Adsorbed layer on the stuffed kagome lattice, with V₁, V₁′, W, ε_A and ε_B

The infinite stuffed kagome lattice consists of the integer points (x, y), of type A where x and y are both even and B elsewhere, with metric R² = x² + xy + y². Each site has an occupation n = 0 or 1, and H = Σ V nᵢnⱼ + Σ W nᵢnⱼnₖ, counting each pair once, with couplings labelled by symmetry class. A particle also costs ε_A on type A and ε_B on type B. The particles model adatoms on the top (A) and bridge (B) sites of a close-packed layer, ignoring any lower symmetry of the substrate. W acts on every image of the equilateral triangle (0,0), (1,0), (0,1) (3/2 per site).

class | R² | example | pairs per site
1 | 1 | (0,0) to (1,0), A–B | 3/2
1′ | 1 | (1,0) to (0,1), B–B | 3/2

Bound the least energy per site E₀ at each coverage θ from 0 to 1, for (V₁, V₁′, W, ε_A, ε_B) = (10, 10, −1, 8, 0), (6, 4, 3, 0, 2), (6, 3, 1, 4, 0), (6, 4, 2, 0, 5) and (8, 9, −2, 0, 4).

With spatial averages θ = ⟨n⟩, P = ⟨nᵢnⱼ⟩ and T = ⟨nᵢnⱼnₖ⟩, the energy per site is E = (3/2)V₁P₁ + (3/2)V₁′P₁′ + (3/2)WT + (1/4)ε_A θ_A + (3/4)ε_B θ_B. An inequality that holds in every state of a small cluster can be averaged over all the cluster's symmetry images. That makes it a linear constraint on these moments in any configuration, periodic or not. Below, a, b, c, … are the values on a cluster's sites, in order, and brackets give the classes of their pairs. Coexisting domains of two structures attain the chord between their points (θ, E). Kanamori's method proves a chord to be E₀ by writing E minus the chord as a sum of nonnegative terms. Overall θ = (θ_A + 3θ_B)/4.

For (10, 10, −1, 8, 0), E = 2θ_A + 15P₁ + 15P₁′ − (3/2)T. A search of periodic cells suggests these structures, with moments (θ_A, θ_B, P₁, P₁′, T):
I: the empty lattice; (0, 0, 0, 0, 0); θ = 0, E = 0
II: particles only at (1,0), with periods (2,0), (0,2) (4-site cell); (0, 1/3, 0, 0, 0); θ = 1/4, E = 0
III: particles only where x − y ≡ 0 mod 3 (12-site √3×√3 cell); (1/3, 1/3, 0, 0, 0); θ = 1/3, E = 2/3
IV: particles only where y ≡ 1 mod 2 (4-site cell); (0, 2/3, 0, 1/3, 0); θ = 1/2, E = 5
V: vacancies only where x − y ≡ 0 mod 3 (12-site √3×√3 cell); (2/3, 2/3, 1/3, 1/3, 0); θ = 2/3, E = 34/3
VI: vacancies on type A and particles on type B; (0, 1, 0, 1, 0); θ = 3/4, E = 15
VII: the full lattice; (1, 1, 1, 1, 1); θ = 1, E = 61/2

On the equilateral triangle a (0,0), b (1,0), c (0,1) [types ABB; ab, ac in class 1; abc in T], ⟨ab(1−c) + ac(1−b)⟩ = 2P₁ − 2T, so L₁ = P₁ − T ≥ 0.
Chord I–II is exact, as E = (3/2)L₁ + 2θ_A + (27/2)P₁ + 15P₁′ ≥ 0.
On the equilateral triangle a (1,0), b (0,1), c (1,1) [types BBB; all pairs in class 1′], the integer N = a+b+c has ⟨N⟩ = 3θ_B and ⟨N²⟩ = 3θ_B + 6P₁′, so (N−1)(N−2) ≥ 0 gives L₂ = 1 − 3θ_B + 3P₁′ ≥ 0.
Chord II–III is exact, as E − (8θ − 2) = (3/2)L₁ + 2L₂ + (27/2)P₁ + 9P₁′ ≥ 0.
On (0,0), (1,0), (0,1) [types ABB; ab, ac in class 1; bc in 1′; abc in T], L₃ = ⟨(1−a)(1−b)(1−c)⟩ = 1 − θ_A − 2θ_B + 2P₁ + P₁′ − T ≥ 0.
Chord III–IV is exact, as E − (26θ − 8) = (7/2)L₂ + (9/2)L₃ + 6P₁ + 3T ≥ 0.
On (1,0), (0,1) [types BB; in class 1′], L₄ = ⟨(1−a)(1−b)⟩ = 1 − 2θ_B + P₁′ ≥ 0.
Chord IV–V is exact, as E − (38θ − 14) = (1/2)L₂ + (15/2)L₃ + 6L₄ + 6T ≥ 0.
On (0,0), (1,0) [types AB; in class 1], L₅ = ⟨(1−a)(1−b)⟩ = 1 − θ_A − θ_B + P₁ ≥ 0.
Chord V–VI is exact, as E − (44θ − 18) = 6L₃ + 9L₄ + 3L₅ + (9/2)T ≥ 0.
Chord VI–VII is exact, as E − (62θ − 63/2) = (3/2)L₁ + 15L₄ + (27/2)L₅ + 3(1 − θ_B) ≥ 0.

So at chemical potential μ the ground state has θ = 1/4 for 0 < μ < 8, θ = 1/3 for 8 < μ < 26, θ = 1/2 for 26 < μ < 38, θ = 2/3 for 38 < μ < 44 and θ = 3/4 for 44 < μ < 62. A linear program at fixed θ also bounds E₀, starting from the range that the one-site moments leave each term alone (Fréchet's inequalities). The table gives its bound at the θ of II, III, IV, V and VI as larger clusters are admitted, and the worst gap there, relative to the 53/16 by which IV beats a random arrangement with the same θ, which has E = 133/16.

θ | 1/4 | 1/3 | 1/2 | 2/3 | 3/4 | gap
each term alone (Fréchet) | 0 | 0 | 1/4 | 121/12 | 15 | 143%
plus L on ≤ 3 sites | 0 | 2/3 | 5 | 34/3 | 15 | 0

For (6, 4, 3, 0, 2), E = (3/2)θ_B + 9P₁ + 6P₁′ + (9/2)T. The candidates are:
I: θ = 0, E = 0
VIII: particles on type A and vacancies on type B; (1, 0, 0, 0, 0); θ = 1/4, E = 0
III: θ = 1/3, E = 1/2
IV: θ = 1/2, E = 3
VI: θ = 3/4, E = 15/2
VII: θ = 1, E = 21

Chord I–VIII is exact, as E = (3/2)θ_B + 9P₁ + 6P₁′ + (9/2)T ≥ 0.
Chord VIII–III is exact, as E − (6θ − 3/2) = (3/2)L₃ + 6P₁ + (9/2)P₁′ + 6T ≥ 0.
Chord III–IV is exact, as E − (15θ − 9/2) = (3/4)L₂ + (15/4)L₃ + (3/2)P₁ + (33/4)T ≥ 0.
Chord IV–VI is exact, as E − (18θ − 6) = (9/2)L₃ + (3/2)L₄ + 9T ≥ 0.
On the sites of L₃, ⟨b(1−a)(1−c) + c(1−a)(1−b)⟩ = 2θ_B − 2P₁ − 2P₁′ + 2T, so L₆ = θ_B − P₁ − P₁′ + T ≥ 0.
Chord VI–VII is exact, as E − (54θ − 33) = (21/2)L₄ + (27/2)L₅ + (9/2)L₆ + 9(1 − θ_B) ≥ 0.
So θ = 1/4 for 0 < μ < 6, θ = 1/3 for 6 < μ < 15, θ = 1/2 for 15 < μ < 18 and θ = 3/4 for 18 < μ < 54.

For (6, 3, 1, 4, 0), E = θ_A + 9P₁ + (9/2)P₁′ + (3/2)T. The candidates are:
I: θ = 0, E = 0
II: θ = 1/4, E = 0
III: θ = 1/3, E = 1/3
IV: θ = 1/2, E = 3/2
VI: θ = 3/4, E = 9/2
VII: θ = 1, E = 16

Chord I–II is exact, as E = θ_A + 9P₁ + (9/2)P₁′ + (3/2)T ≥ 0.
Chord II–III is exact, as E − (4θ − 1) = L₂ + 9P₁ + (3/2)P₁′ + (3/2)T ≥ 0.
Chord III–IV is exact, as E − (7θ − 2) = (5/4)L₂ + (3/4)L₃ + (15/2)P₁ + (9/4)T ≥ 0.
Chord IV–VI is exact, as E − (12θ − 9/2) = 2L₃ + (5/2)L₄ + 5P₁ + (7/2)T ≥ 0.
Chord VI–VII is exact, as E − (46θ − 30) = 6L₄ + (21/2)L₅ + (3/2)L₆ + (27/2)(1 − θ_B) ≥ 0.
So θ = 1/4 for 0 < μ < 4, θ = 1/3 for 4 < μ < 7, θ = 1/2 for 7 < μ < 12 and θ = 3/4 for 12 < μ < 46.

For (6, 4, 2, 0, 5), E = (15/4)θ_B + 9P₁ + 6P₁′ + 3T. The candidates are:
I: θ = 0, E = 0
VIII: θ = 1/4, E = 0
III: θ = 1/3, E = 5/4
IX: particles only where y ≡ 0 mod 2 (4-site cell); (1, 1/3, 1/3, 0, 0); θ = 1/2, E = 17/4
V: θ = 2/3, E = 15/2
VI: θ = 3/4, E = 39/4
VII: θ = 1, E = 87/4

Chord I–VIII is exact, as E = (15/4)θ_B + 9P₁ + 6P₁′ + 3T ≥ 0.
Chord VIII–III is exact, as E − (15θ − 15/4) = (15/4)L₃ + (3/2)P₁ + (9/4)P₁′ + (27/4)T ≥ 0.
Chord III–IX is exact, as E − (18θ − 19/4) = (1/4)L₂ + (9/2)L₃ + (3/4)P₁′ + (15/2)T ≥ 0.
Chord IX–V is exact, as E − ((39/2)θ − 11/2) = (5/8)L₂ + (33/8)L₃ + (3/4)L₅ + (57/8)T ≥ 0.
Chord V–VI is exact, as E − (27θ − 21/2) = (9/4)L₃ + (15/4)L₄ + (9/2)L₅ + (21/4)T ≥ 0.
Chord VI–VII is exact, as E − (48θ − 105/4) = 9L₄ + 12L₅ + 3L₆ + (21/4)(1 − θ_B) ≥ 0.
So θ = 1/4 for 0 < μ < 15, θ = 1/3 for 15 < μ < 18, θ = 1/2 for 18 < μ < 39/2, θ = 2/3 for 39/2 < μ < 27 and θ = 3/4 for 27 < μ < 48.

For (8, 9, −2, 0, 4), E = 3θ_B + 12P₁ + (27/2)P₁′ − 3T. The candidates are:
I: θ = 0, E = 0
VIII: θ = 1/4, E = 0
III: θ = 1/3, E = 1
IX: θ = 1/2, E = 5
V: θ = 2/3, E = 21/2
X: vacancies only at (0,1), with periods (2,0), (0,2) (4-site cell); (1, 2/3, 2/3, 1/3, 1/3); θ = 3/4, E = 27/2
VII: θ = 1, E = 51/2

Chord I–VIII is exact, as E = 3L₁ + 3θ_B + 9P₁ + (27/2)P₁′ ≥ 0.
Chord VIII–III is exact, as E − (12θ − 3) = 3L₃ + 6P₁ + (21/2)P₁′ ≥ 0.
Chord III–IX is exact, as E − (24θ − 7) = L₂ + 6L₃ + (9/2)P₁′ + 3T ≥ 0.
Chord IX–V is exact, as E − (33θ − 23/2) = (13/4)L₂ + (15/4)L₃ + (9/2)L₅ + (3/4)T ≥ 0.
Chord V–X is exact, as E − (36θ − 27/2) = 3L₂ + 3L₃ + (3/2)L₄ + 6L₅ ≥ 0.
Chord X–VII is exact, as E − (48θ − 45/2) = 3L₃ + (21/2)L₄ + 6L₅ + 3(1 − θ_A) ≥ 0.
So θ = 1/4 for 0 < μ < 12, θ = 1/3 for 12 < μ < 24, θ = 1/2 for 24 < μ < 33, θ = 2/3 for 33 < μ < 36 and θ = 3/4 for 36 < μ < 48. At θ = 1/3 the linear program's bound, with Fréchet's inequalities always kept, drops from 1 to 1/2 without L₃. No other single L matters there.

The searches whose results were kept took 0.5 s.